Frustrating spins 1 on a 9-site fragment of the face-centred cubic lattice

All 9 sites have spin s = 1. H = Σ J Sᵢ·Sⱼ over 20 bonds:
J = 1 on 1–3, 1–6, 1–7, 2–3, 2–6, 2–8, 3–4, 3–5, 4–7, 4–9, 5–8, 5–9
J = x on 3–6, 3–7, 3–8, 3–9, 6–7, 6–8, 7–9, 8–9
As x rises from 0, bound the first point x* at which the ground state's total spin changes.

Bounds are rounded outwards (lower ones down, upper ones up), and the intercepts and slopes of the states' lines are rounded up. Percentages come from the printed bounds.

Write H = A + xB. For x ≤ 0, Lieb–Mattis applies to the sublattices {1,2,4,5} and {3,6,7,8,9}, of spins 4×1 = 4 and 5×1 = 5, so S = 1. Let E be the lowest energy with S = 1, and F that of the other 9 sectors. Certified diagonalization (0.5 s) gives, at x = 0:
S | multiplets | energy ≥ | slope ⟨B⟩ ≤
0 | 232 | −13.845 | 4.236
1 | 603 | −15.423 | 7.355
2 | 750 | −14.183 | 7.354
3 | 672 | −12.338 | 7.335
4 | 468 | −9.900 | 7.268
The 5 sectors left out have energy ≥ −6.878.

Split B into solvable pieces, with S(…) summing spins:
  0.5 S(6,9)·S(7,8) ≥ −0.5×2×(2 + 1) = −3
  0.25 S(3,6,7)² ≥ 0; likewise S(3,6,8)², S(3,7,9)² and S(3,8,9)²
Pairs in several pieces get their full J: 2×0.5 = 1 on 3–6, 6–7 (and pairs equivalent by symmetry). Subtract the squares' s(s+1) terms, 3×2 = 6. So B ≥ −3 − 6 = −9. By Weyl, F ≥ −14.183 − 9x while E's state at x = 0 gives E ≤ −15.422 + 7.355x, so x* ≥ 1.239/16.355 ≥ 0.0757.

E and F are concave, so they lie above their chords and below their states' lines ⟨A⟩ + x⟨B⟩. The spin holds while one of E's lines is under F's chords, and has changed once one of F's lines is under E's chords. A coarse scan first finds the spin changed at x = 0.5, so start there.
x = 0.5: E ≥ −11.915 with line −15.125 + 6.422x, and F ≥ −11.957 (S = 0) with line −13.192 + 2.472x.
  −15.125 + 6.422x minus F's chord is −0.942 at 0 and 0.043 at 0.5, so x* ≥ 0.5×0.942/0.985 ≥ 0.478.
  −13.192 + 2.472x minus E's chord is 2.231 at 0 and −0.041 at 0.5, so x* ≤ 0.5×2.231/2.272 ≤ 0.491.
x = 0.485: E ≥ −12.0116 with line −15.1606 + 6.4929x, and F ≥ −11.9941 (S = 0) with line −13.1977 + 2.4819x.
  [0, 0.485] is safe: at worst, at 0.485, −12.011 < −11.995.
  −15.1606 + 6.4929x minus F's chord is −0.0174435 at 0.485 and 0.04285 at 0.5, so x* ≥ 0.485 + 0.015×0.0174435/0.0602935 ≥ 0.4893.
  −13.1977 + 2.4819x minus E's chord is 0.0176215 at 0.485 and −0.04175 at 0.5, so x* ≤ 0.485 + 0.015×0.0176215/0.0593715 ≤ 0.4895.

So 0.4893 ≤ x* ≤ 0.4895. The width is 0.041% of the lower end, and Weyl's bound reached 15% of that end. To first order in x, S = 0 would cross at (−13.845 + 15.423)/(7.355 − 4.236) ≈ 0.506. Classical spins start to cant near 0.400. Further diagonalization finds a ground state with S = 0 at x = 0.491 and 0.5; S = 1 at x = 1; S = 3 at x = 1.5, 2 and 3; S = 4 at x = 5 and 10.